Three lower bounds compared for a Coulomb-plus-cubic potential in five dimensions

(a) A particle in five dimensions has H = −∇² + V with V = r³/2 − 16/r (ħ²/2m = 1). E₀ is its lowest energy with angular momentum ℓ = 1. Bound E₀ by a solvable potential, by a factorization and by Temple's inequality.
(b) As in (a), with ℓ = 2.

Bounds are rounded outwards (lower ones down, upper ones up), and energy variances are rounded up. Gaps, percentages and ratios of misses come from the rounded numbers as printed.

(a) Writing ψ = rYf(r), with Y a spherical harmonic, makes f a radial function in 7 dimensions, with ∇²f = f″ + 6f′/r and weight r⁶.

The Coulomb potential V₀ = −18/r has levels eₙ = −81/(n + 3)². Since
  r(V − V₀ − 32/13) = r⁴/2 − 32r/13 + 2 = (r − 1)²(r²/2 + r + 3/26) + (18/13)(r − 7/6)² ≥ 0
min–max gives E₀ ≥ −9 + 32/13 = −85/13.

For real W(r), integrating ‖f′ + Wf‖² by parts gives H = A†A + U, with A = d/dr + W and U = V + div W − W², where div W = W′ + 6W/r (it is enough to treat f that vanish near r = 0). As A†A ≥ 0, E₀ ≥ inf U, and a number lies under U if the difference can be written with no negative term. With W = kr + b + a/r, U = r³/2 − k²r² − 2bkr − 2ak − b² + 7k + (−2ab + 6b − 16)/r + (5a − a²)/r², and inf U is largest near a = 0.195, b = 2.10 and k = 0.702. For W = 7r/10 + 21/10 + 1/(5r),
  div W = 49/10 + 63/(5r) + 1/r² and W² = 49r²/100 + 147r/50 + 469/100 + 21/(25r) + 1/(25r²)
  U = r³/2 − 49r²/100 − 147r/50 + 21/100 − 106/(25r) + 24/(25r²)
  r²(U + 8153/1350) = r⁵/2 − 49r⁴/100 − 147r³/50 + 16873r²/2700 − 106r/25 + 24/25 = (r − 4/3)²[(r − 3/5)²(r/2 + 17/24) + (147/200)(r − 13/21)²] + 4/675 ≥ 0
so E₀ ≥ −8153/1350 > −6.040.

Let E₁ be the next level in this sector. The isotonic potential V₀ = 9r²/4 − 91/(16r²) has levels eₙ = (3/2)(4n + 7/2). Since
  r²(V − V₀ + 62/5) = r⁵/2 − 9r⁴/4 + 62r²/5 − 16r + 91/16 = (r − 4/5)²[(r − 5/2)²(r/2 + 25/32) + (1025/4096)(r − 4)²] + 379r⁴/20480 + 727r³/6400 ≥ 0
min–max gives E₁ ≥ 45/4 − 62/5 = −23/20 > −4/3. If E₁ ≥ ρ, then (H − E₀)(H − ρ) ≥ 0, so a state of mean energy η < ρ and variance σ² gives Temple's bounds η − σ²/(ρ − η) ≤ E₀ ≤ η.

For f = φ = e^(−3r), (H + 9)f = (r³/2 + 2/r)φ. Averaging over the normalized φ², ⟨rⁿ⁺¹⟩/⟨rⁿ⟩ = (n + 7)/6, so ⟨1/r²⟩ = 6/5, ⟨1/r⟩ = 1, ⟨r²⟩ = 14/9, ⟨r³⟩ = 7/3 and ⟨r⁶⟩ = 385/27. Then
  (f, (H + 9)f) = ⟨r³/2 + 2/r⟩ = 7/6 + 2 = 19/6
  ‖(H + 9)f‖² = ⟨r⁶/4 + 2r² + 4/r²⟩ = 385/108 + 28/9 + 24/5 = 6197/540
so η = −9 + 19/6 = −35/6 and σ² = 6197/540 − (19/6)² = 391/270. Thus E₀ ≥ −35/6 − (391/270)/(−4/3 + 35/6) = −14957/2430 > −6.156.

So −6.040 ≤ E₀ ≤ −5.833, a gap of 2.2% of the kinetic energy (9.61). Numerically (uncertified) E₀ ≈ −5.9578. On the same scale the lower bounds −6.539, −6.040 and −6.156 miss it by 6.0%, 0.86% and 2.1%, and the upper by 1.3%. Here the factorization comes 0.1982/0.0822 ≈ 2.4 times closer than Temple's inequality.

(b) Writing ψ = r²Yf(r), with Y a spherical harmonic, makes f a radial function in 9 dimensions, with ∇²f = f″ + 8f′/r and weight r⁸.

The Coulomb potential V₀ = −24/r has levels eₙ = −144/(n + 4)². Since
  r(V − V₀ − 7) = r⁴/2 − 7r + 8 = (r − 3/2)²(r²/2 + 3r/2 + 23/8) + (1/2)(r − 7/4)² ≥ 0
min–max gives E₀ ≥ −9 + 7 = −2.

For real W(r), integrating ‖f′ + Wf‖² by parts gives H = A†A + U, with A = d/dr + W and U = V + div W − W², where div W = W′ + 8W/r (it is enough to treat f that vanish near r = 0). With W = br + a/r, U = r³/2 − b²r² + 9b − 2ab − 16/r + (7a − a²)/r², and inf U is largest near a = 1.20 and b = 1.45. For W = 22r/15 + 17/(15r),
  div W = 66/5 + 119/(15r²) and W² = 484r²/225 + 748/225 + 289/(225r²)
  U = r³/2 − 484r²/225 + 2222/225 − 16/r + 1496/(225r²)
  r²(U + 57/50) = r⁵/2 − 484r⁴/225 + 4957r²/450 − 16r + 1496/225 = (r − 1)²[(r − 7/3)²(r/2 + 1446/1225) + (4/2205)(r − 35/8)²] + (121/1200)(r − 15/11)² ≥ 0
so E₀ ≥ −57/50 = −1.14.

The isotonic potential V₀ = 9r²/4 − 649/(100r²) has levels eₙ = (3/2)(4n + 34/5). Since
  r²(V − V₀ + 59/5) = r⁵/2 − 9r⁴/4 + 59r²/5 − 16r + 649/100 = (r − 13/5)²[(r − 1)²(r/2 + 7/20) + (r − 17/25)² + 6/625] + (1/2)(r − 59/50)² + 5927/25000 ≥ 0
min–max gives E₁ ≥ 81/5 − 59/5 = 22/5.

For f = φ = e^(−3r), (H + 9)f = (r³/2 + 8/r)φ. Averaging over the normalized φ², ⟨rⁿ⁺¹⟩/⟨rⁿ⟩ = (n + 9)/6, so ⟨1/r²⟩ = 9/14, ⟨1/r⟩ = 3/4, ⟨r²⟩ = 5/2, ⟨r³⟩ = 55/12 and ⟨r⁶⟩ = 5005/108. Then
  (f, (H + 9)f) = ⟨r³/2 + 8/r⟩ = 55/24 + 6 = 199/24
  ‖(H + 9)f‖² = ⟨r⁶/4 + 8r² + 64/r²⟩ = 5005/432 + 20 + 288/7 = 219931/3024
so η = −9 + 199/24 = −17/24 and σ² = 219931/3024 − (199/24)² < 3.98. Thus E₀ ≥ −17/24 − 3.98/(22/5 + 17/24) > −1.49.

So −1.14 ≤ E₀ ≤ −0.70, a gap of 5.0% of the kinetic energy (8.84). Numerically (uncertified) E₀ ≈ −0.981. On the same scale the lower bounds −2.00, −1.14 and −1.49 miss it by 12%, 1.8% and 5.8%, and the upper by 3.2%. Here the factorization comes 0.509/0.159 ≈ 3.2 times closer than Temple's inequality.